The dipole moment μ_z of quartet KC from density matrices under an energy cap

KC has a bond of 2.57 Å, with z pointing from K to C. Ĥ is the Coulomb Hamiltonian of 5 electrons (20 more are frozen) in 8 orbitals: 7σ² 8σ¹ 3π² of Hartree–Fock (ROHF) in def2-TZVP, and the 4 virtual combinations closest to the ANO-RCC-MB space. Its rounded integrals define a finite-basis problem, not the continuum one. Energies are in mEh, with totals counted from E(ROHF) = −636.896 Eh. The spin-averaged Fock levels are 7σ −552 (89% on C), 8σ 2 (97% on C), 3π 5 (96% on C), 9σ 15 (98% on K), 4π 95 (96% on K) and 10σ 164 (90% on K). Percentages are uncertified weights of orbitals on atoms and, below, of vectors in excitations i → a of the ROHF determinant (only the largest are listed).

ψ is the lowest of 144 ⁴A₂ states (in C₂v), and A is the dipole moment μ_z, Σqz over all charges q, about the centre of nuclear charge (in D). Operators are projected on these states. Enclose ⟨A⟩ in ψ by semidefinite programs over the 352 elements of the spin-averaged one- and two-electron density matrices, given the electron number N, the spin S and an upper bound U on the energy. Only the mean of S² is imposed, which is weaker than working in the state of largest S_z. Bounds are rounded outwards. Widths are taken from the printed bounds; other table entries, intermediate steps and diagnostics use unrounded values.

The one-electron matrix of A has the rounded eigenvalues −11.96, −9.12 (×2), −6.97, −4.08, 2.94 (×2), 10.6, and the frozen electrons add 34.83. Filling the unrounded ones from either end with 4 up spins and 1 down spin gives A₋ = −14.4 ≤ A ≤ A₊ = 57.9. Shell by shell, ROHF gives 34.827 (frozen electrons) − 2×8.638 (7σ) − 9.567 (8σ) − 2×9.040 (3π) ≈ −10.1. Every state has ⟨O†O⟩ ≥ 0 for O ~ aa (D), a†a† (Q) and a†a (G), and ⟨O†O + OO†⟩ ≥ 0 for aaa (T1) and a†aa (T2). For O ~ a†a that keep its spin and spatial symmetry, the eigenstate ψ also obeys 8 Brillouin equations ⟨[Ĥ, O]⟩ = 0 (B) and, being the lowest, stability, ⟨[O†, [Ĥ, O]]⟩ ≥ 0 (St). So ⟨A⟩ lies between the extremes of A over all density matrices that pass these tests and have ⟨Ĥ⟩ ≤ U; no gap is needed. With U = −5.38, from full CI, verified dual solutions give these intervals, whose widths are in units of 0.315, the distance from ROHF's −10.094 to the uncertified true −9.779:
conditions | largest block | seconds | energy ≥ | ⟨A⟩ | width
D and occupations ≤ 2 | 16 | 0.22 | −565 | [−16.2, 30.7] | 150
DQ | 16 | 0.26 | −25 | [−11.0, 3.6] | 46
DQG | 24 | 0.57 | −8.2 | [−10.5, −8.0] | 7.9
DQG + B | 24 | 0.55 | −8.2 | [−10.1, −8.5] | 5.1
DQG + T1 + T2 | 160 | 18 | −5.64 | [−10.06, −9.44] | 2.0
DQG + T1 + T2 + B | 160 | 18 | −5.64 | [−9.92, −9.58] | 1.1

B removes 36% of the DQG width. It cannot raise the energy bound, since the relaxed set is closed under orbital rotations. T1 and T2 take the distance from that bound to U from 2.82 to 0.26, for which a square-root law predicts a width of 2.5×√(0.26/2.82) ≈ 0.76; it is 0.62. Keeping occupations between 0 and 2, DQG + B gives [−10.2, 1.2] without D, [−11.2, −3.4] without Q and [−10.2, 2.7] without G.

On states of this N and S, with the squares O†O sorted by O's spin, the DQG certificates read, with rounded multipliers, A + 10.5 ⪰ 0.153(U − Ĥ) + squares, whose mean in ψ includes 47% from singlet G, 26% from triplet G and 15% from singlet Q; and −8.0 − A ⪰ 0.303(U − Ĥ) + squares, whose mean in ψ includes 46% from singlet G, 28% from triplet G and 10% from singlet Q. DQG's extreme one-electron density matrices (uncertified) differ most in:
element | of A | at the minimum | in ψ | at the maximum
8σ–9σ | 1.63 | −0.037 | 0.024 | 0.159
7σ–8σ | 2.65 | −0.063 | −0.0004 | 0.020
8σ–10σ | 1.07 | −0.045 | 0.001 | 0.037
3π–4π | 0.96 | 0.003 | 0.021 | 0.054
The minimum has |⟨[Ĥ, O]⟩| = 36 for the rotation of 7σ into 8σ, and a violated doublet T2 condition, led by a†(7σ) a(8σ) a(7σ). The maximum has |⟨[Ĥ, O]⟩| = 28 for the rotation of 8σ into 9σ, and a violated doublet T2 condition, led by a†(7σ) a(8σ) a(7σ).

Looser caps give these intervals, beside the extremes over genuine states under the same cap:
cap U | all ⁴A₂ states (uncertified) | DQG | DQG + B | DQG + B + St
none | – | [−14.4, 57.9] | [−12.1, 57.4] | [−11.5, 30.7]
0 (ROHF) | [−10.9, −7.9] | [−11.1, −6.7] | [−10.3, −7.5] | [−10.3, −7.5]
−5.2 (CISD) | [−10.03, −9.51] | [−10.6, −8.0] | [−10.1, −8.4] | [−10.1, −8.4]
−5.38 (full CI) | [−9.818, −9.739] | [−10.5, −8.0] | [−10.1, −8.5] | [−10.1, −8.5]

With no cap, B and St leave 58% of DQG's interval, and B alone 96%. The ROHF value, −10.094, is first excluded by DQG + T1 + T2, and DQG + T1 + T2 + B proves that correlation in this space raises ⟨A⟩ by 0.17 to 0.52 D. ⟨A⟩ is negative, as DQG is the first to prove, so that the C end is the negative one.